A Jastrow factor for the transverse-field Ising model on a tree of seven sites

Each site has a spin ½ with Pauli matrices X, Y, Z, and a string is a product of these. Enclose the lowest eigenvalue E₀ of
  (a) H = −Z₁Z₂ − 3Z₂Z₃ − Z₃Z₄ − Z₃Z₅ − Z₅Z₆ − Z₆Z₇ − 2X₁ − X₂ − X₃ − 2X₄ − X₅ − X₆ − X₇
  (b) H = 2Z₁Z₂ − Z₂Z₃ − Z₃Z₄ + 2Z₃Z₅ + Z₅Z₆ + Z₆Z₇ − 5X₁ − 5X₂ − X₃ − X₄ − 5X₅ − 2X₆ − 5X₇

Bounds are rounded outwards (lower ones down, upper ones up). Percentages come from the rounded numbers as printed.

(a) Call a bond broken if its ZZ term is positive, and let ψ be the product of a factor x for each broken bond. No off-diagonal element of H is positive, so the least value of Hψ/ψ is a lower bound (Barta). Flipping a spin multiplies ψ by x for each of its bonds that breaks, and by 1/x for each that heals. Divide the size of each ZZ coupling into shares for its first and second site. Then Hψ/ψ is a sum over sites of a field term, the coefficient of X times those factors, and a bond term, the shares of the broken bonds minus those of the others. Each site can be minimized separately. Take
bond | x | shares of its two sites
1–2 | 2/3 | 3/4, 1/4
2–3 | 1/2 | 5/4, 7/4
3–4 | 2/3 | 1/4, 3/4
3–5 | 2/3 | 1/4, 3/4
5–6 | 2/3 | 1/4, 3/4
6–7 | 3/5 | 1/2, 1/2
Each line names a site's bonds, and gives its field term plus its bond term for every pattern, in binary order with 1 for broken (00, 01, 10, 11 for two bonds):
  sites 1 (1–2) and 4 (3–4), x = (2/3), shares (3/4): −4/3 − 3/4, −3 + 3/4; least −9/4
  site 2 (1–2, 2–3), x = (2/3, 1/2), shares (1/4, 5/4): −1/3 − 3/2, −4/3 + 1, −3/4 − 1, −3 + 3/2; least −11/6
  site 3 (2–3, 3–4, 3–5), x = (1/2, 2/3, 2/3), shares (7/4, 1/4, 1/4): −2/9 − 9/4, −1/2 − 7/4, −1/2 − 7/4, −9/8 − 5/4, −8/9 + 5/4, −2 + 7/4, −2 + 7/4, −9/2 + 9/4; least −89/36
  site 5 (3–5, 5–6), x = (2/3, 2/3), shares (3/4, 1/4): −4/9 − 1, −1 − 1/2, −1 + 1/2, −9/4 + 1; least −3/2
  site 6 (5–6, 6–7), x = (2/3, 3/5), shares (3/4, 1/2): −2/5 − 5/4, −10/9 − 1/4, −9/10 + 1/4, −5/2 + 5/4; least −33/20
  site 7 (6–7), x = (3/5), shares (1/2): −3/5 − 1/2, −5/3 + 1/2; least −7/6
So E₀ ≥ −9/4 − 11/6 − 89/36 − 9/4 − 3/2 − 33/20 − 7/6 = −1181/90 ≥ −13.1223.

For an upper bound, take these blocks side by side (unnormalized, with Z = 1 on ↑):
  3|↑⟩ + 2|↓⟩ on site 1, with ⟨X₁⟩ = 12/13, ⟨Z₁⟩ = 5/13
  7|↑↑⟩ + |↑↓⟩ + |↓↑⟩ + |↓↓⟩ on sites 2 and 3, with ⟨X₂⟩ = ⟨X₃⟩ = 4/13, ⟨Z₂⟩ = ⟨Z₃⟩ = ⟨Z₂Z₃⟩ = 12/13
  3|↑⟩ + 2|↓⟩ on site 4, with ⟨X₄⟩ = 12/13, ⟨Z₄⟩ = 5/13
  4|↑⟩ + |↓⟩ on site 5, with ⟨X₅⟩ = 8/17, ⟨Z₅⟩ = 15/17
  4|↑↑⟩ + 2|↑↓⟩ + |↓↑⟩ + |↓↓⟩ on sites 6 and 7, with ⟨X₆⟩ = ⟨Z₆Z₇⟩ = 6/11, ⟨Z₆⟩ = ⟨X₇⟩ = 9/11
A term's mean is the product of its parts' means in the blocks. This gives ⟨H⟩ = −(5/13)·(12/13) − 3·(12/13) − (12/13)·(5/13) − (12/13)·(15/17) − (15/17)·(9/11) − 6/11 − 2·(12/13) − 4/13 − 4/13 − 2·(12/13) − 8/17 − 6/11 − 9/11 ≤ −11.7030.

Hence −13.1223 ≤ E₀ ≤ −11.7030, a gap of 12% of the trial energy's depth below the spectrum's mean (at 0). Numerically (uncertified) E₀ ≈ −11.9087, so the lower bound has 86% of the slack.

(b) Take
bond | x | shares of its two sites
1–2 | 4/5 | 1, 1
2–3 | 6/7 | 3/4, 1/4
3–4 | 2/3 | 1/2, 1/2
3–5 | 3/4 | 1/4, 7/4
5–6 | 4/5 | 1/2, 1/2
6–7 | 6/7 | 1/4, 3/4
The site terms are
  site 1 (1–2), x = (4/5), shares (1): −4 − 1, −25/4 + 1; least −21/4
  site 2 (1–2, 2–3), x = (4/5, 6/7), shares (1, 3/4): −24/7 − 7/4, −14/3 − 1/4, −75/14 + 1/4, −175/24 + 7/4; least −133/24
  site 3 (2–3, 3–4, 3–5), x = (6/7, 2/3, 3/4), shares (1/4, 1/2, 1/4): −3/7 − 1, −16/21 − 1/2, −27/28, −12/7 + 1/2, −7/12 − 1/2, −28/27, −21/16 + 1/2, −7/3 + 1; least −10/7
  site 4 (3–4), x = (2/3), shares (1/2): −2/3 − 1/2, −3/2 + 1/2; least −7/6
  site 5 (3–5, 5–6), x = (3/4, 4/5), shares (7/4, 1/2): −3 − 9/4, −75/16 − 5/4, −16/3 + 5/4, −25/3 + 9/4; least −73/12
  site 6 (5–6, 6–7), x = (4/5, 6/7), shares (1/2, 1/4): −48/35 − 3/4, −28/15 − 1/4, −15/7 + 1/4, −35/12 + 3/4; least −13/6
  site 7 (6–7), x = (6/7), shares (3/4): −30/7 − 3/4, −35/6 + 3/4; least −61/12
So E₀ ≥ −21/4 − 133/24 − 10/7 − 7/6 − 73/12 − 13/6 − 61/12 = −4489/168 ≥ −26.7203.

For an upper bound, take these blocks side by side:
  4|↑↑⟩ + 5|↑↓⟩ + 5|↓↑⟩ + 4|↓↓⟩ on sites 1 and 2, with ⟨X₁⟩ = ⟨X₂⟩ = 40/41, ⟨Z₂⟩ = 0, ⟨Z₁Z₂⟩ = −9/41
  5|↑↑↑⟩ + 7|↑↑↓⟩ + 3|↑↓↑⟩ + 4|↑↓↓⟩ + 4|↓↑↑⟩ + 3|↓↑↓⟩ + 7|↓↓↑⟩ + 5|↓↓↓⟩ on sites 3, 4 and 5, with ⟨X₃⟩ = 82/99, ⟨Z₃⟩ = ⟨Z₅⟩ = 0, ⟨X₄⟩ = 86/99, ⟨X₅⟩ = 94/99, ⟨Z₃Z₄⟩ = 49/99, ⟨Z₃Z₅⟩ = −31/99
  5|↑↑⟩ + 6|↑↓⟩ + 6|↓↑⟩ + 5|↓↓⟩ on sites 6 and 7, with ⟨X₆⟩ = ⟨X₇⟩ = 60/61, ⟨Z₆⟩ = 0, ⟨Z₆Z₇⟩ = −11/61
This gives ⟨H⟩ = 2·(−9/41) − 49/99 + 2·(−31/99) − 11/61 − 5·(40/41) − 5·(40/41) − 82/99 − 86/99 − 5·(94/99) − 2·(60/61) − 5·(60/61) ≤ −24.8263.

Hence −26.7203 ≤ E₀ ≤ −24.8263, a gap of 7.6% of the trial energy's depth below the spectrum's mean (at 0). Numerically E₀ ≈ −25.0104, so the lower bound has 90% of the slack.